LiH₃⁵⁺ as an irregular planar cluster: a lower bound from the local energy of a combination of Slater functions

An electron moves around these fixed nuclei, with positions (x, y, z) in bohr:
  1: charge 3 at (0, 0.04, 0)
  2: charge 1 at (−0.35, −0.22, 0)
  3: charge 1 at (−0.03, −0.54, 0)
  4: charge 1 at (0.31, −0.24, 0)
E is the ground-state energy. In atomic units, without the constant repulsion between the nuclei, H = −∇²/2 + V, where V is the sum over the nuclei of −(charge)/(distance from the nucleus). Write Δ for ∇².
A variational calculation with many Gaussians gives E ≈ −10.570 (computed). The task is to prove a lower bound without a basis set.

Terms that are alike share a coefficient, and are written as sums:
  Σ is over all the nuclei
  Σ_A is over nucleus 1
  Σ_B is over nucleus 2
  Σ_C is over nucleus 3
  Σ_D is over nucleus 4
  Σ_K is over the pair (1, 4), 0.42 apart
  Σ_L is over the pair (1, 2), 0.44 apart
  Σ_M is over the pair (2, 3), 0.45 apart
  Σ_N is over the pair (3, 4), 0.45 apart
  Σ_O is over the pair (1, 3), 0.58 apart
  Σ_T is over the triple (1, 2, 3)
  Σ_U is over the triple (1, 3, 4)
Inside a sum, a, b and d are the electron's distances from the first, second and third nucleus. So |∇a| = 1 and Δa = 2/a, and c = ∇a·∇b is the cosine of the angle between the directions to the two nuclei. Also r² = x² + y² + z².

For a positive function P, which may have cusps but no kink across a surface, the local energy of φ = P is
  W = Hφ/φ = V − ΔP/(2P).
For any state ψ, integration by parts gives ⟨ψ|H − W|ψ⟩ = ∫|∇ψ − ψ∇φ/φ|²/2 ≥ 0, so E ≥ inf W (Barta's inequality). If P is a linear combination of fixed functions, W ≥ a given bound is one linear constraint on the coefficients for each point, so the best bound comes from linear programs, and needs no integrals. Only a few constraints are active. Adding a multiple of f to P changes W at the rate ((V − W)f − Δf/2)/P. The sum of these rates, weighted by the active constraints' Lagrange multipliers, is the rate at which the best bound starts to change, so it gives the coefficient's sign. The exception is an f that outgrows P far away, as a negative coefficient would then make P negative. Limits are for ε → 0⁺. Where W diverges, the constraint is that its leading coefficient is not negative, and the rates are those of that coefficient. The rates use the printed coefficients. Multipliers and optimized values are only computed. The multipliers add up to 1, apart from those where W diverges, and negligible ones are left out. “Proved” means that P > 0 and W ≥ the bound were verified for all configurations by interval arithmetic on boxes, with 1/r as a coordinate far away, and with each pole bounded through its coefficient. Proved bounds are rounded down, and the gaps and their percentages come from the bounds and E as printed.

Far away, W tends to −k²/2 if P falls off as exp(−kr), so the bound can only approach E if k ≤ √(−2E) ≈ 4.60. Start with equal orbitals on all the nuclei, P = Σ(exp(−4a)). At a nucleus, W has a pole with coefficient 4/P minus the charge. For one nucleus of each kind:
  nucleus 1: P ≈ 1.461, coefficient −0.262
  nucleus 2: P ≈ 1.410, coefficient 1.837
  nucleus 3: P ≈ 1.425, coefficient 1.807
  nucleus 4: P ≈ 1.422, coefficient 1.813
A negative pole leaves W unbounded below, so this gives no bound.

Each new term comes from a scan of simple ones, with exponents and constants sized from the variational calculation. Every candidate in turn is added, with all the coefficients roughly optimized, and is set aside if that fails or makes them very large. One of the rest is picked by how close its bound comes to the computed E, with a penalty for a long formula. The other candidates shown are sampled afterwards, favouring those that gain, but leaving out any that beat it or nearly tie. Pairs of the candidates shown are tried too, though some may be skipped. A pair is kept only if it looks clearly better than those tried that include the term picked and have no tiny coefficient. The search also tries dropping a term that it added earlier. These tries are reported only when they are adopted.

Round 1. About 190 candidates are tried for a term βf, including these:
  f = Σ_K(a exp(−4b)), Δf = Σ_K((2/a − 8a/b + 16a − 8c) exp(−4b)). It outgrows P far away, so β ≥ 0.
  f = Σ_O(exp(−3.2a − 0.8b)), Δf = Σ_O((−6.4/a − 1.6/b + 0.64(17 + 8c)) exp(−3.2a − 0.8b)).
  f = Σ_O(ab exp(−2a − 2b)), Δf = Σ_O((2a/b + 2b/a − 8a − 8b + 2c + 8ab − 4ac − 4bc + 8abc) exp(−2a − 2b)). It outgrows P far away, so β ≥ 0.
  f = Σ_L(exp(−0.8a − 3.2b)), Δf = Σ_L((−1.6/a − 6.4/b + 0.64(17 + 8c)) exp(−0.8a − 3.2b)).
  f = Σ_M(exp(−3.2a − 0.8b)), Δf = Σ_M((−6.4/a − 1.6/b + 0.64(17 + 8c)) exp(−3.2a − 0.8b)).
  f = Σ_T(exp(−1.4a − 1.4b − 1.4d)).
  f = z² exp(−6√(0.1 + r²)), Δf = (2 + 36r²z²/(0.1 + r²) + 6r²z²/((0.1 + r²)√(0.1 + r²)) − 42z²/√(0.1 + r²)) exp(−6√(0.1 + r²)).
With all the coefficients optimized again:
  f | best β | bound
  Σ_K(a exp(−4b)) | no bound
  Σ_O(exp(−3.2a − 0.8b)) | 6.3 | −12.3
  Σ_O(ab exp(−2a − 2b)) | no bound
  Σ_L(exp(−0.8a − 3.2b)) | −0.80 | −18.4
  Σ_M(exp(−3.2a − 0.8b)) | −1.0 | −16.8
  Σ_T(exp(−1.4a − 1.4b − 1.4d)) | −1.0 | −20.1
  z² exp(−6√(0.1 + r²)) | no bound
Keep Σ_O(exp(−3.2a − 0.8b)), so that P = Σ(exp(−4a)) + β Σ_O(exp(−3.2a − 0.8b)).
With β = 6, E ≥ −12.27 is proved, which leaves a gap of 1.7 to the computed E.
At the optimum, the active constraint is:
  (1) (0.19, −0.12, 0), 0.17 from nucleus 4: multiplier 1

Round 2. About 190 candidates are tried for a term γf, including these:
  f = Σ_T((a + b + d) exp(−1.4a − 1.4b − 1.4d)).
  f = Σ_B(a exp(−6a)), Δf = Σ_B((2/a − 24 + 36a) exp(−6a)).
  f = x exp(−6√(0.1 + r²)), Δf = (36r²x/(0.1 + r²) + 6r²x/((0.1 + r²)√(0.1 + r²)) − 30x/√(0.1 + r²)) exp(−6√(0.1 + r²)).
  f = Σ_U((a + b + d) exp(−1.4a − 1.4b − 1.4d)).
With all the coefficients optimized again:
  f | rate at (1) | best γ | bound
  Σ_T((a + b + d) exp(−1.4a − 1.4b − 1.4d)) | −0.30 | −1.2 | −11.90
  Σ_B(a exp(−6a)) | −0.062 | −0.30 | −12.25
  x exp(−6√(0.1 + r²)) | 0.13 | 0.29 | −12.23
  Σ_U((a + b + d) exp(−1.4a − 1.4b − 1.4d)) | −0.48 | −1.2 | −11.86
Keep Σ_U((a + b + d) exp(−1.4a − 1.4b − 1.4d)), so that P = Σ(exp(−4a)) + β Σ_O(exp(−3.2a − 0.8b)) + γ Σ_U((a + b + d) exp(−1.4a − 1.4b − 1.4d)).
With γ = −1.2 and β = 7, E ≥ −11.89 is proved, which leaves a gap of 1.3.

Round 3. About 190 candidates are tried for a term δf, including these:
  f = Σ_M(exp(−3a − 3b)), Δf = Σ_M((−6/a − 6/b + 18 + 18c) exp(−3a − 3b)).
  f = Σ_M(exp(−5a − 5b)), Δf = Σ_M((−10/a − 10/b + 50 + 50c) exp(−5a − 5b)).
  f = Σ_A(a exp(−6a)), Δf = Σ_A((2/a − 24 + 36a) exp(−6a)).
  f = x² exp(−4√(0.1 + r²))/(0.1 + r²), Δf = (2/(0.1 + r²) − 28x²/((0.1 + r²)√(0.1 + r²)) − 14x²/(0.1 + r²)² + 16r²x²/(0.1 + r²)² + 20r²x²/((0.1 + r²)²√(0.1 + r²)) + 8r²x²/(0.1 + r²)³) exp(−4√(0.1 + r²)).
  f = Σ_K(exp(−4a)/(1 + b)), Δf = Σ_K((−8/(a(1 + b)) + 16/(1 + b) − 2/(b(1 + b)²) + 8c/(1 + b)² + 2/(1 + b)³) exp(−4a)).
  f = x² exp(−4√(0.5 + r²))/(0.5 + r²), Δf = (2/(0.5 + r²) − 28x²/((0.5 + r²)√(0.5 + r²)) − 14x²/(0.5 + r²)² + 16r²x²/(0.5 + r²)² + 20r²x²/((0.5 + r²)²√(0.5 + r²)) + 8r²x²/(0.5 + r²)³) exp(−4√(0.5 + r²)).
  f = Σ_B(a² exp(−4a)), Δf = Σ_B((6 − 24a + 16a²) exp(−4a)). It outgrows P far away, so δ ≥ 0.
With all the coefficients optimized again:
  f | best δ | bound
  Σ_M(exp(−3a − 3b)) | no gain (meaning under about 1% of what is left to gain)
  Σ_M(exp(−5a − 5b)) | −0.43 | −11.84
  Σ_A(a exp(−6a)) | 1.1 | −11.77
  x² exp(−4√(0.1 + r²))/(0.1 + r²) | 1.3 | −11.54
  Σ_K(exp(−4a)/(1 + b)) | −0.059 | −11.85
  x² exp(−4√(0.5 + r²))/(0.5 + r²) | 5.2 | −11.85
  Σ_B(a² exp(−4a)) | no gain
Keep x² exp(−4√(0.1 + r²))/(0.1 + r²), so that P = Σ(exp(−4a)) + β Σ_O(exp(−3.2a − 0.8b)) + γ Σ_U((a + b + d) exp(−1.4a − 1.4b − 1.4d)) + δx² exp(−4√(0.1 + r²))/(0.1 + r²).
With δ = 1, γ = −1.2 and β = 7.4, E ≥ −11.55 is proved, which leaves a gap of 0.98.
At the optimum, the active constraints are:
  (1) (−0.2, −0.2, 0), 0.15 from nucleus 2: multiplier 0.56
  (2) (0.08, −0.24, 0.32), 0.39 from nucleus 4: multiplier 0.44

Round 4. So far k = 4. Try other values in P = Σ(exp(−ka)) + β Σ_O(exp(−0.8ka − 0.2kb)) + γ Σ_U((a + b + d) exp(−ka/3 − kb/3 − kd/3)) + δx² exp(−k√(0.1 + r²))/(0.1 + r²), with k/3 rounded up to two digits, optimizing the coefficients for each:
  k = 3.3: no bound
  k = 3.6: no bound
  k = 4: −11.54
  k = 4.3: −11.57
  k = 4.5: −11.64
So k stays at 4.

Round 5. About 180 candidates are tried for a term ηf, including these:
  f = Σ_M(exp(−2a − 4b)), Δf = Σ_M((−4/a − 8/b + 20 + 16c) exp(−2a − 4b)).
  f = Σ_O(ab exp(−5a − 5b)), Δf = Σ_O((2a/b + 2b/a − 10a(2 + c) − 10b(2 + c) + 2c + 50ab(1 + c)) exp(−5a − 5b)).
  f = Σ_M((b − a) exp(−4b)), Δf = Σ_M((−2/a + 2/b − 16 + 8a/b − 16a + 16b + 8c) exp(−4b)).
  f = y exp(−6√(0.5 + r²)), Δf = (36r²y/(0.5 + r²) + 6r²y/((0.5 + r²)√(0.5 + r²)) − 30y/√(0.5 + r²)) exp(−6√(0.5 + r²)).
  f = Σ_K(exp(−5a − 5b)), Δf = Σ_K((−10/a − 10/b + 50 + 50c) exp(−5a − 5b)).
  f = Σ_A(a³ exp(−4a)), Δf = Σ_A((12a − 32a² + 16a³) exp(−4a)). It outgrows P far away, so η ≥ 0.
With all the coefficients optimized again:
  f | rates at (1), (2) | weighted sum | best η | bound
  Σ_M(exp(−2a − 4b)) | 0.39, −0.14 | 0.16 | 0.17 | −11.52
  Σ_O(ab exp(−5a − 5b)) | 0.011, 0.0096 | 0.010 | 35 | −11.34
  Σ_M((b − a) exp(−4b)) | 0.57, 0.13 | 0.38 | 0.54 | −11.42
  y exp(−6√(0.5 + r²)) | −0.0052, −0.012 | −0.0082 | −9.0 | −11.48
  Σ_K(exp(−5a − 5b)) | −0.13, −0.14 | −0.13 | no gain
  Σ_A(a³ exp(−4a)) | −0.081, −0.043 | −0.064 | no gain
Keep Σ_O(ab exp(−5a − 5b)), so that P = Σ(exp(−4a)) + β Σ_O(exp(−3.2a − 0.8b)) + γ Σ_U((a + b + d) exp(−1.4a − 1.4b − 1.4d)) + δx² exp(−4√(0.1 + r²))/(0.1 + r²) + η Σ_O(ab exp(−5a − 5b)).
With η = 35, δ = 0.8, γ = −1 and β = 7.3, E ≥ −11.36 is proved, which leaves a gap of 0.79.
At the optimum, the active constraints are:
  (1) (−0.21, −0.14, 0), 0.16 from nucleus 2: multiplier 0.44
  (2) (0, 0.23, 0), 0.19 from nucleus 1: multiplier 0.3
  (3) (0.22, −0.42, 0.5), 0.54 from nucleus 4: multiplier 0.26
  (4) (ε, 0.04, 0), on nucleus 1: the coefficient of 1/ε in W, multiplier 0.49

Round 6. About 180 candidates are tried for a term ζf, including these:
  f = Σ_K(exp(−0.8a − 3.2b)), Δf = Σ_K((−1.6/a − 6.4/b + 0.64(17 + 8c)) exp(−0.8a − 3.2b)).
  f = Σ_O(exp(−2a − 2b)/(a + b)), Δf = Σ_O((−4/(a(a + b)) − 4/(b(a + b)) + 8(1 + c)/(a + b) − 2/(a(a + b)²) − 2/(b(a + b)²) + 8(1 + c)/(a + b)² + 4(1 + c)/(a + b)³) exp(−2a − 2b)).
  f = Σ_C(exp(−4a)), Δf = Σ_C((16 − 8/a) exp(−4a)).
  f = Σ_N(a exp(−4b)), Δf = Σ_N((2/a − 8a/b + 16a − 8c) exp(−4b)). It outgrows P far away, so ζ ≥ 0.
  f = Σ_D(exp(−10a)), Δf = Σ_D((100 − 20/a) exp(−10a)).
  f = Σ_A(exp(−4a)), Δf = Σ_A((16 − 8/a) exp(−4a)).
  f = Σ_O(exp(−4b)/(1 + a)), Δf = Σ_O((−8/(b(1 + a)) + 16/(1 + a) − 2/(a(1 + a)²) + 8c/(1 + a)² + 2/(1 + a)³) exp(−4b)).
With all the coefficients optimized again:
  f | rates at (1), (2), (3), (4) | weighted sum | best ζ | bound
  Σ_K(exp(−0.8a − 3.2b)) | −0.36, −0.36, 0.27, −0.10 | −0.25 | no gain
  Σ_O(exp(−2a − 2b)/(a + b)) | 0.049, −0.56, −0.21, 0.066 | −0.17 | −0.24 | −11.31
  Σ_C(exp(−4a)) | −0.47, −0.20, 0.19, −0.051 | −0.24 | −0.49 | −11.23
  Σ_N(a exp(−4b)) | −0.17, −0.23, 0.32, −0.057 | −0.089 | no gain
  Σ_D(exp(−10a)) | −0.064, −0.055, −0.20, −0.0080 | −0.10 | no gain
  Σ_A(exp(−4a)) | −0.35, 0.64, −0.011, 0.17 | 0.12 | 0.21 | −11.32
  Σ_O(exp(−4b)/(1 + a)) | −0.24, −0.17, 0.027, −0.034 | −0.17 | −0.72 | −11.21
Keep Σ_O(exp(−4b)/(1 + a)), so that P = Σ(exp(−4a)) + β Σ_O(exp(−3.2a − 0.8b)) + γ Σ_U((a + b + d) exp(−1.4a − 1.4b − 1.4d)) + δx² exp(−4√(0.1 + r²))/(0.1 + r²) + η Σ_O(ab exp(−5a − 5b)) + ζ Σ_O(exp(−4b)/(1 + a)).
With ζ = −0.7, η = 35, δ = 0.7, γ = −0.8 and β = 6.8, E ≥ −11.23 is proved, which leaves a gap of 0.66.

So far, P = Σ(exp(−4a)) + 6.8 Σ_O(exp(−3.2a − 0.8b)) − 0.8 Σ_U((a + b + d) exp(−1.4a − 1.4b − 1.4d)) + 0.7x² exp(−4√(0.1 + r²))/(0.1 + r²) + 35 Σ_O(ab exp(−5a − 5b)) − 0.7 Σ_O(exp(−4b)/(1 + a))
gives E ≥ −11.23. The gap is 6.2% of the binding energy, −E.

The search went further. Those steps are left out, as each gained little or was not proved, but they did lead to a better bound. The best one proved is E ≥ −11.14, which leaves a gap of 0.57, and comes from
  P = Σ(exp(−4a)) + 6.2 Σ_O(exp(−3.2a − 0.8b)) − 0.74 Σ_U((a + b + d) exp(−1.4a − 1.4b − 1.4d)) + 1.2x² exp(−4√(0.1 + r²))/(0.1 + r²) + 29 Σ_O(ab exp(−5a − 5b)) − 0.8 Σ_O(exp(−4b)/(1 + a)) − 11x² exp(−6√(0.1 + r²)).